19 particles with the Coulomb repulsion 1/r in a periodic 2D cell

19 identical classical particles lie in a periodic cell of area 19, which is a 60° rhombus. They and their images interact by v(r) = 1/r, in a uniform neutralizing background. Enclose e₀, the least value of the energy per particle e.

Bounds, including the one on the difference from the infinite crystal, are rounded outwards (lower ones down, upper ones up) after allowing for numerical error, which can move even a round value. Gaps come from the printed bounds.

The edges are 4.684, 4.684, and the wave exp(2πik·x) with indices (n₁ n₂) has k² = q/16.454, where q = n₁² + n₂² − n₁n₂. Take Ewald's split v = s + w with s = erfc(√π r)/r, and let a hat denote the Fourier transform. Then e = b + ½ Σ s(r) + ½ Σ m ŵ(k). The first sum is over a particle's partners and images, averaged over particles, and the second over k ≠ 0, with m = |Σ exp(2πik·x)|²/361. The constant is b = [−ŝ(0) − w(0)]/2 = −2. Both sums are nonnegative, so e₀ ≥ −2.0001.

A Bravais lattice fits if its reciprocal basis has integer indices with determinant ±19. The best found are:
basis | q | first three r (partners) | ½ Σ s | ½ Σ m ŵ | e, at most
(3 5) (2 −3) | 19, 19 | 1.075 (6), 1.861 (6), 2.149 (6) | 0.01974211 | 0.01974211 | −1.96051578
(1 4) (5 1) | 13, 21 | 0.889 (2), 1.13 (2), 1.373 (2) | 0.0338 | 0.0338 | −1.9324
(1 3) (7 2) | 7, 39 | 0.652 (2), 1.304 (2), 1.54 (2) | 0.1574 | 0.1574 | −1.685
(1 2) (10 1) | 3, 91 | 0.427 (2), 0.854 (2), 1.281 (2) | 0.71 | 0.71 | −0.58
None of 304 numerical descents beats the first.

Following Delsarte and Yudin, move a function g(x) = Σ g_k cos(2πk·x)/19 from the first sum to the second. Both stay nonnegative if g lies below s summed over images and g_k ≥ −ŵ(k), and the bound rises by [g₀ − g(0)]/2. Linear programs find g, and Taylor bounds on boxes prove the inequality. Gaps are relative to the 0.0395 between b and the upper bound. Unused waves have g_k = 0, so their ½ Σ m ŵ is dropped, which is listed for the best trial on the same scale. The relaxed (dual) optimum can give an unused wave an impossible m ≤ −0.002, and the first with k² < 5.5 is named.
q up to | waves | lower bound | gap | dropped | violated | seconds
4 | 18 | −1.9937 | 84% | 50% | m(3 2) = −0.26 | 0.1
9 | 36 | −1.9824 | 55% | 50% | m(4 2) = −0.091 | 0.2
16 | 60 | −1.9805 | 51% | 50% | m(5 5) = −0.21 | 0.1
36 | 126 | −1.96052146 | 0.014% | under 0.1% | – | 0.3 (second of two passes)
52 | 198 | −1.96052098 | 0.013% | under 0.1% | – | 0.2
81 | 300 | −1.96051594 | 0.00041% | under 0.1% | – | 0.1 (second of two passes)
So −1.96051594 ≤ e₀ ≤ −1.96051578. The smallest gaps also reflect the solver's tolerance, which tightens from row to row.

Some waves of the best certificate, with m averaged over those related by symmetry (uncertified; 0 means zero within the solvers' tolerance):
indices | number | q | k | ŵ | ŵ + g_k | m, relaxed | m, trial
(1 1) | 6 | 1 | 0.247 | 2.18 | 2.18 | 0 | 0
(2 1) | 6 | 3 | 0.427 | 0.666 | 0.652 | 0 | 0
(2 2) | 6 | 4 | 0.493 | 0.439 | 0.418 | 0 | 0
(3 2) | 12 | 7 | 0.652 | 0.156 | 0.126 | 0 | 0
(3 3) | 6 | 9 | 0.740 | 0.0862 | 0.0577 | 0 | 0
(4 2) | 6 | 12 | 0.854 | 0.0378 | 0.0136 | 0 | 0
(4 3) | 12 | 13 | 0.889 | 0.0291 | 0.00740 | 0 | 0
(4 4) | 6 | 16 | 0.986 | 0.0136 | 3.9×10⁻⁶ | 0 | 0
(5 3) | 12 | 19 | 1.075 | 0.00658 | 0 | 0.50 | 0.50
(5 4) | 12 | 21 | 1.130 | 0.00410 | 2.0×10⁻⁶ | 0 | 0
(5 5) | 6 | 25 | 1.233 | 0.00163 | 0.0015 | 0 | 0
(6 3) | 6 | 27 | 1.281 | 0.00103 | 0.00096 | 0 | 0
(6 4) | 12 | 28 | 1.304 | 0.000825 | 0.0021 | 0 | 0

The infinite triangular crystal has e = −1.960515789. The trial matches that, and nothing in this cell is more than 1.6×10⁻⁷ lower.